Weighted clusters for the spin-1/2 Heisenberg model on the doubly decorated square lattice, J = (1, 1)

Spins 1/2 sit on the infinite square lattice with two extra sites in a row on every bond. Its 2D cell has five sites (A, B1 to B4), and B2(−1,0) is B2 shifted by (−1,0) cells. Each cell's six bonds form two symmetry classes:
class 1, J₁ = 1: A–B1, A–B2, A–B3, A–B4 (making four-arm stars)
class 2, J₂ = 1: B1–B2(−1,0), B3–B4(0,−1) (making dimers)
H = Σ J Sᵢ·Sⱼ counts each bond once, with ħ = 1. Bound the ground-state energy per site, e.

Bounds are rounded outwards (lower ones down, upper ones up). Gaps and percentages come from the printed numbers.

Let c₁, c₂ be the means of ⟨S·S⟩ over each class. Then e = 0.8 c₁ + 0.4 c₂. Adding angular momenta shows c₁ + c₂ ≥ −1 on a two-arm star (B1, A, B2(−1,0)) and 4c₁ ≥ −3/2 on a four-arm star (A, B1, B2, B3, B4). Multiplying by 0.4 and 0.1 and summing gives e ≥ −0.5500.

Any state bounds e from above. These repeat a unit along the given cell vectors, perhaps with commuting or disjoint gates on top, so that interval arithmetic can evaluate them on the infinite lattice.
optimized unit | repeated by | e ≤
ten unentangled spins | (1,1) (1,−1) | −0.3 + 10⁻⁶
ten spins with 12 commuting gates exp(−iθSᶻSᶻ), one a bond, in local axes | (1,1) (1,−1) | −0.4454
one 16-site and one 4-site cluster | (2,−2) (1,1) | −0.4358
one 10-site cluster joined by two 4-site and one 2-site gate | (1,1) (1,−1) | −0.4661

For Anderson's cluster bound, spread one cell's total couplings, 4 for c₁ and 2 for c₂, over the matching terms in a cluster, to make an operator W. Averaged over its symmetry copies, ⟨W⟩ = 5e in the ground state, so e ≥ λ/5 for its lowest eigenvalue λ. The weights can be tuned, and other terms added with weights that cancel over equivalent places, since neither changes that average. These are six of 44 clusters tried with tuned weights, each the best trade-off of bound and simplicity in its size range, except IV, picked as a weaker contrast:
I, A with three of its four neighbours and one further site: A, B1, B3, B4, B2(−1,0)
II, B1 with its two neighbours and five further sites: B1, A, B2(−1,0), B2, A(−1,0), B1(1,0), B3, B4
III, A with its four neighbours and six further sites: A, B1, B2, B3, B4, B1(1,0), B2(−1,0), B3(0,1), B4(0,−1), A(0,1), A(0,−1)
IV, a dodecagon: A, B1, B2(−1,0), A(−1,0), B3(−1,0), B4(−1,−1), A(−1,−1), B2(−1,−1), B1(0,−1), A(0,−1), B4(0,−1), B3
V, A with its four neighbours and eight further sites: A, B1, B2, B3, B4, B1(1,0), B2(−1,0), B3(0,1), B4(0,−1), A(1,0), A(−1,0), A(0,1), A(0,−1)
VI, a class-1 bond with its four neighbours and nine further sites: A, B1, B2, B2(−1,0), A(−1,0), B1(1,0), A(1,0), B3, B4, B1(−1,0), B3(0,1), B4(0,−1), B2(1,0), A(0,1), A(0,−1)

The table has certified lower bounds on e, with the number of free weights in brackets. The gap is from a row's best bound to the best trial state's energy, relative to that energy's magnitude, 0.4661.
cluster | sites | bonds by class | equal weights | tuned weights | added pair terms | added four-site terms | gap | seconds
I | 5 | 3+1 | −0.5884 | −0.5542 (1) | none free | none free | 19% | <0.1
II | 8 | 5+2 | −0.5316 | −0.5056 (4) | −0.4975 (10) | −0.4974 (40) | 6.7% | 0.2
III | 11 | 6+4 | −0.5410 | −0.4929 (3) | −0.4914 (9) | −0.4910 (63) | 5.3% | 1
IV | 12 | 8+4 | −0.5388 | none free | none free | none free | 16% | <0.1
V | 13 | 8+4 | −0.5250 | −0.4866 (1) | −0.4865 (2) | none free | 4.4% | 0.5
VI | 15 | 10+4 | −0.5462 | −0.4866 (5) | −0.4865 (21) | not run | 4.4% | 16
On V, tuned weights close 65% of the gap from −0.5250, added pair terms 0.17% and added four-site terms none. The 11 sites of III beat the 12 of IV by 0.0478.

Number the sites of V from 1 to 13. Each row's terms share its weight evenly.
for | terms | equal weight | mean in a ground state of that W | tuned weight
c₁ | 1–2, 1–3, 1–4, 1–5 | 2 | −0.341 | 3.4
c₁ | 6–10, 7–11, 8–12, 9–13 | 2 | −0.584 | 0.6
c₂ | 2–7, 3–6, 4–9, 5–8 | 2 | −0.388 | 2
Equal weights let c₁ be −0.584 on 6–10 but −0.341 on the equivalent 1–2. Tuning gives these two terms the weights 0.15 and 0.85, and both means become −0.332 in a mixture of the tuned W's lowest states. For total Sᶻ = 1/2, 3/2, 5/2, 7/2, 9/2, W's lowest levels are −2.4330, −2.4330, −2.2518, −1.7931, −1.2665, and no other sector goes below the least of them. With these rounded weights, interval Cholesky factorization proves W ≥ −2.4331, so e ≥ −0.4867. The table's −0.4866 comes from a separate certificate, with the weights tuned to seven decimals.

The best lower bound is the table's entry for V with added pair terms, whose certificate isn't printed. So −0.4865 ≤ e ≤ −0.4661, which is 0.1661 to 0.1865 below the unentangled state's −0.3. Quantum Monte Carlo on 980 sites at temperature 1/40 gives an uncertified −0.4730 ± 0.0001, 66% of the way from the lower bound to the upper.
uncertified mean | optimum of cluster V | best trial state | difference × coefficient in e
c₁ | −0.3320 | −0.3101 | 0.0175
c₂ | −0.5522 | −0.5451 | 0.0028
The last column adds up to 0.0203, which differs from cluster V's gap of 0.0204 owing to rounding.

Retuning cluster V, without added terms, at other values of J₂ gives these bounds, beside its uncertified means:
J₂ | e ≥ | c₁ | c₂
0.25 | −0.3371 | −0.37 | −0.42
0.5 | −0.3825 | −0.36 | −0.48
0.75 | −0.4328 | −0.34 | −0.52
1.25 | −0.5430 | −0.32 | −0.57
1.5 | −0.6015 | −0.31 | −0.60
2 | −0.7241 | −0.28 | −0.63
Used as a trial state at another J₂, the original ground state has energy e + (0.4 c₂)(J₂ − 1), which can't be below that row's bound. Since e ≤ −0.4661, J₂ = 2 gives c₂ ≥ (−0.7241 + 0.4661)/0.4 ≥ −0.645 and J₂ = 0.25 gives c₂ ≤ (−0.3371 + 0.4661)/(−0.3) ≤ −0.430.